Free energy of the spin-½ anisotropic XY antiferromagnet in a field on the star (3.12.12) lattice with two types of bond at T = 6

The infinite star (3.12.12) lattice has sites A to F in each cell (x,y). With a bare letter meaning cell 0, the bonds of type 1 are the translates of A–B, A–C, A–F(0,−1), B–C, B–E(−1,0) and C–D; those of type 2 are the translates of D–E, D–F and E–F. Each site has Pauli matrices X, Y, Z, and H is the sum of 2 XᵢXⱼ + YᵢYⱼ over bonds of type 1, 4 XᵢXⱼ + 2 YᵢYⱼ over bonds of type 2 and −Zᵢ over sites. Bound f = −T ln tr e^(−H/T) per site.

Bounds are rounded outwards (lower ones down, upper ones up). Gaps and their scale Δ come from the printed numbers, and Δ is rounded up.

Cover the lattice with copies of a tile of N sites. The product of their Gibbs states gives Nf ≤ −T ln tr e^(−H_tile/T) + ⟨cut bonds⟩ (Gibbs–Bogoliubov). For a lower bound, put bonds related by H's symmetries in one class, and divide each coupling in the tile by the share of its class that the tiles keep. H is then the mean of that tiling's symmetric images, and as f is concave in H, Nf is at least the scaled tile's free energy.

The tile 1 = A, 2 = B, 3 = C, 4 = D, 5 = E, 6 = F has the trace e^(2.09) + e^(2.00) + e^(2) + e^(1.95) + e^(1.94) + … ≈ 144.563, and the cut bonds average zero, so f ≤ −4.9737. Scaling 3–4 by 3 makes the trace e^(3) + e^(2.99) + e^(2.78) + e^(2.74) + e^(2.51) + … ≈ 225.77, so f ≥ −5.4196.

Now order the sites by y, then x, then letter. Give each a shield, a few earlier sites, and let h be its bonds to earlier sites plus its field. By strong subadditivity, f is at least the mean over sites of ⟨h⟩ − T[S(site and shield) − S(shield)]. Each term alone is at least −T ln λmax(R), where R is e^(−h/T) traced over the site.
A has the earlier neighbour F(0,−1), and R has eigenvalues 2.164, 2.176. Its shield then grows by E(−1,0), F(1,−1), F(−1,0).
B has the earlier neighbours A, E(−1,0), and R has eigenvalues 2.028, 2.144, 2.496, 2.612. Its shield then grows by F(1,−1), F(−1,0).
C has the earlier neighbours B, A, and R has eigenvalues 2.028, 2.144, 2.496, 2.612. Its shield then grows by F(1,−1), F(−1,0).
D has the earlier neighbour C, and R has eigenvalues 2.164, 2.176. Its shield then grows by F(1,−1), F(−1,0), F(2,−1).
E has the earlier neighbour D, and R has eigenvalues 2.604, 2.656. Its shield then grows by F(1,−1), F(2,−1), F(−1,0).
F has the earlier neighbours E, D, and R has eigenvalues 2.028, 2.561, 4.171, 4.705. Its shield then grows by F(−1,0), F(2,−1).
So −ln(2.176 × 2.612 × 2.612 × 2.176 × 2.656 × 4.705) gives f ≥ −6.01. The Markov entropy decomposition instead minimizes that mean over density matrices that agree wherever their images under H's symmetries overlap, with shields grown to k sites. Its gap to the best tiling's f ≤ −4.9737 is given relative to Δ = 0.953, the most that the best lower bound lets f lie below −T ln 2.
k | unknown averages | f ≥ | gap/Δ | time
1 | 27 | −5.1402 | 17% | 0.2 s
2 | 57 | −5.1129 | 15% | 0.2 s
3 | 312 | −5.1127 | 15% | 0.4 s
4 | 1253 | −5.1114 | 14% | 3 s

These are some uncertified averages in the density matrices that attain those bounds.
average | k = 1 | k = 2 | k = 4
⟨XX⟩ on A, B | −0.243 | −0.219 | −0.219
⟨YY⟩ on A, B | −0.131 | −0.128 | −0.127
⟨XX⟩ on A, F(0,−1) | −0.320 | −0.317 | −0.314
⟨YY⟩ on A, F(0,−1) | −0.162 | −0.160 | −0.158
⟨XX⟩ on D, E | −0.293 | −0.293 | −0.293
⟨YY⟩ on D, E | −0.201 | −0.201 | −0.200
⟨Z⟩ on A | 0.141 | 0.142 | 0.142
⟨Z⟩ on D | 0.118 | 0.118 | 0.119
⟨XX⟩ on A, E(−1,0) | 0.641 | 0.074 | 0.069

For comparison, the high-temperature series −T ln 2 − 8T⁻¹ + (27/2)T⁻² + (227/6)T⁻³ is no bound. It is set beside the bounds on f here.
T | k = 2 ≥ | tiles ≤ | series
24 | −16.945 | −16.909 | −16.943
12 | −8.884 | −8.813 | −8.869
6 | −5.113 | −4.973 | −4.942
3 | −3.519 | −3.247 | −1.845
3/2 | −2.991 | −2.519 | 10.837